Two protons and five neutrons in the 0h11/2 shell with a Gaussian force: bounds on the lowest I = 35/2, T = 3/2 level

Two protons and five neutrons occupy one j = 11/2 orbit, a finite basis of 24 states. In MeV,
H = −2 n₀ − 1.5 n₁ − 1.5 n₂ − 1.33 n₃ − 0.92 n₄ − 1.12 n₅ − 0.56 n₆ − 1.04 n₇ − 0.36 n₈ − 1.21 n₉ − 0.25 n₁₀ − 2.74 n₁₁,
where n_J counts the pairs of angular momentum J = 0, …, 11 (isospin 1 for even J, 0 for odd). The pair energies come, scaled and rounded, from an attraction ∝ exp(−r²/μ²) that acts only in even partial waves, with μ = 1.5 in units of the oscillator length. Bound E, the lowest of the 50 levels with total spin I = 35/2 and isospin T = 3/2.

Bounds are rounded outwards (lower ones down, upper ones up), and the certificate's collected terms down. Gaps and percentages come from the printed numbers.

⟨H⟩ depends only on the mean n_J ≥ 0, so minimizing it under any conditions that every state obeys bounds E from below. There are 7·6/2 = 21 pairs, so E ≥ 21·(−2.74) = −57.54. Written as a sum over pairs, T² fixes Y = n₀ + n₂ + n₄ + n₆ + n₈ + n₁₀ at T(T + 1)/2 + 3·7·5/8 = 15. Likewise I² fixes X = 2 n₁ + 6 n₂ + 12 n₃ + 20 n₄ + 30 n₅ + 42 n₆ + 56 n₇ + 72 n₈ + 90 n₉ + 110 n₁₀ + 132 n₁₁ at I(I + 1) + 7·5·j(j + 1) = 1295/4 + 5005/4 = 1575. These sum rules give −33.99, at n₀ ≈ 7.88, n₁₀ ≈ 7.12 and n₁₁ = 6.

The square of the rank-k multipole operator (k = 2, …, 11) can't be negative. Recoupled into pairs, it is G_k = 7 + 2 Σ R_k(J) n_J ≥ 0, with R_k(J) = −12(−1)^J{11/2 11/2 J; 11/2 11/2 k} (a 6j symbol). The isovector one (k ≥ 1) is G′_k = 21 + 2 (Σ_(J even) − 3 Σ_(J odd)) R_k(J) n_J ≥ 0. The SO(5) quasi-spin Casimir gives n₀ = [(7 − v)(23 − v)/4 + t(t + 1) − 15/4]/12 at seniority v and reduced isospin t. State counting allows (v, t) = (5, 5/2), (5, 3/2), (5, 1/2) and (7, 3/2), with n₀ = 7/6, 3/4, 1/2 and 0, so n₀ ≤ 7/6.

Of these 22 inequalities the minimum violates nine. Each step imposes the violated one that raises the bound most. Only the closest runners-up are named, and bounds come from the unrounded minima.
1. G₁₁ = 7 − (1352078 n₀ − 1144066 n₁ + 817190 n₂ − 490314 n₃ + 245157 n₄ − 100947 n₅ + 33649 n₆ − 8855 n₇ + 1771 n₈ − 253 n₉ + 23 n₁₀ − n₁₁)/676039 is −8.76 there. Imposing G₁₁ ≥ 0 gives E ≥ −28.76, at n₂ ≈ 4.44, n₄ ≈ 4.50, n₁₀ ≈ 6.06 and n₁₁ = 6. In its place, G′₃ (which was −14) would give −29.64, G′₁ (which was −18) would give −29.99 and G₃ (which was −11) would give −30.71.
2. G′₁ = 21 − (286 n₀ − 834 n₁ + 262 n₂ − 714 n₃ + 206 n₄ − 498 n₅ + 118 n₆ − 186 n₇ − 2 n₈ + 222 n₉ − 154 n₁₀ + 726 n₁₁)/143 is −17.6 there. Imposing G′₁ ≥ 0 gives E ≥ −27.70, at n₀ ≈ 1.09, n₁ ≈ 1.21, n₂ ≈ 5.67, n₁₀ ≈ 8.24 and n₁₁ ≈ 4.79. In its place, G′₃ (which was −0.39) would give −28.76.
3. G₃ = 7 − (6006 n₀ + 4998 n₁ + 3198 n₂ + 1006 n₃ − 1058 n₄ − 2450 n₅ − 2730 n₆ − 1722 n₇ + 294 n₈ + 2358 n₉ + 2574 n₁₀ − 2178 n₁₁)/3003 is −6.82 there. Imposing G₃ ≥ 0 gives E ≥ −26.44, at n₀ ≈ 3.88, n₁ ≈ 0.0226, n₃ ≈ 1.28, n₆ ≈ 4.16, n₁₀ ≈ 6.95 and n₁₁ ≈ 4.69. In its place, G₅ (which was −1.3) would give −27.47.
4. Imposing n₀ ≤ 7/6 gives E ≥ −25.95, at n₀ = 7/6, n₂ ≈ 3.742, n₃ ≈ 1.308, n₆ ≈ 2.833, n₁₀ ≈ 7.259 and n₁₁ ≈ 4.692. In its place, G₅ (which was −6.5) would give −26.12.
5. G₅ = 7 − (14586 n₀ + 8466 n₁ − 102 n₂ − 5950 n₃ − 5695 n₄ − 307 n₅ + 4953 n₆ + 4269 n₇ − 2445 n₈ − 5625 n₉ + 4851 n₁₀ − 1089 n₁₁)/7293 is −0.266 there. Imposing G₅ ≥ 0 gives E ≥ −25.94, at n₀ = 7/6, n₂ ≈ 3.66, n₃ ≈ 1.31, n₄ ≈ 0.223, n₆ ≈ 2.67, n₁₀ ≈ 7.29 and n₁₁ ≈ 4.69.
Now all 22 hold, and G₁₁ is no longer tight. For a certificate, subtract the conditions with rounded multipliers, collect terms, and give all 21 pairs the lowest coefficient:
H ≥ H − 0.2295 G′₁ − 0.275 G₃ − 0.1031 (7/6 − n₀) − 0.03454 G₅ − 1.657 (Y − 15) − 0.005274 (X − 1575)
≥ 26.0549 − 2.4759 n₀ − 2.3513 n₁ − 2.4758 n₂ − 2.4753 n₃ − 2.4758 n₄ − 2.3033 n₅ − 2.4757 n₆ − 1.7714 n₇ − 2.3846 n₈ − 1.1391 n₉ − 2.4757 n₁₀ − 2.4757 n₁₁
≥ 26.0549 − 21·2.4759 ≥ −25.94.
Leaving out one group at a time, the linear program falls to −28.76 without the G′_k, to −27.73 without the odd-rank G_k and to −26.08 without seniority, and can spare the even-rank G_k.

Trial states in this sector bound E from above. One of greatest G₂, with n_J ≈ 0.30, 0.24, 1.61, 0.63, 2.28, 0.50, 1.90, 0.46, 2.54, 1.02, 6.38, 3.14, gives E ≤ −20.76. The best I = 35/2, T = 3/2 vector in 211 determinants (30 ms), with n_J ≈ 0.37, 0.28, 1.60, 0.44, 2.02, 0.50, 2.14, 0.59, 2.83, 0.94, 6.03, 3.25, gives E ≤ −20.95. The best vector's excess of 4.99 MeV over −25.94 comes from the certificate's terms (multiplier times value in the unrounded state), led by 0.2295·7.55 for G′₁ (35%), 1.3368·0.941 for n₉ (25%), 0.275·3.52 for G₃ (19%), 0.7045·0.588 for n₇ (8%) and 0.0913·2.83 for n₈ (5%).

For O of the form a†a†a† (T1) or a†a†a (T2), the three-body terms of O†O + OO† ≥ 0 cancel, which leaves 61 matrix conditions on the n_J, of size ≤ 12. Step 5 violates 17, above all T2 at rank 5/2 and isospin 1/2. That one implies −57 n₀ − 23 n₁ − 13 n₂ + 32 n₃ + 63 n₄ + 17 n₅ + 2 n₆ + 11 n₇ + 36 n₈ + 30 n₉ − 30 n₁₀ + 24 n₁₁ ≥ 0, where step 5 has −159, and this cut alone gives −25.83. With all 61, a minimum (uncertified) has n_J ≈ 0.81, 0.32, 2.36, 0.62, 1.95, 0.37, 1.59, 0.00, 1.74, 0.66, 6.55, 4.02.
conditions | E ≥ | gap | time
sum rules | −33.99 | 459% | <1 ms
linear program | −25.94 | 176% | 4 ms
+ T1 | −25.94 | 176% | 40 ms
+ T2 | −23.66 | 95% | 0.1 s
Gaps to the upper bound are shares of the 2.84 MeV of binding below −18.11, the mean energy of all T = 3/2 states. So −23.66 ≤ E ≤ −20.95 MeV, with the lower bound from the T2 row, whose own certificate isn't printed.

Nearby spins have these numbers of levels, two lower bounds and upper bound.
I | levels | linear program | + T1, T2 | E ≤
27/2 | 104 | −26.67 | −24.72 | −22.42
29/2 | 88 | −26.49 | −24.49 | −22.07
31/2 | 76 | −26.32 | −24.24 | −21.59
33/2 | 61 | −26.05 | −23.95 | −21.26
35/2 | 50 | −25.94 | −23.66 | −20.95
37/2 | 38 | −25.68 | −23.35 | −20.75
39/2 | 30 | −25.49 | −23.02 | −20.46
41/2 | 21 | −25.28 | −22.67 | −20.66
A further trial vector, of unrestricted spin, puts the lowest T = 3/2 level at or below −24.34. Run on all 28 possible spins, listed or not, the linear program leaves I ≤ 47/2 for it, the least bound among the rest being −24.20 at I = 49/2. Adding T1 and T2 leaves I ≤ 29/2, the least bound among the rest being −24.24 at I = 31/2.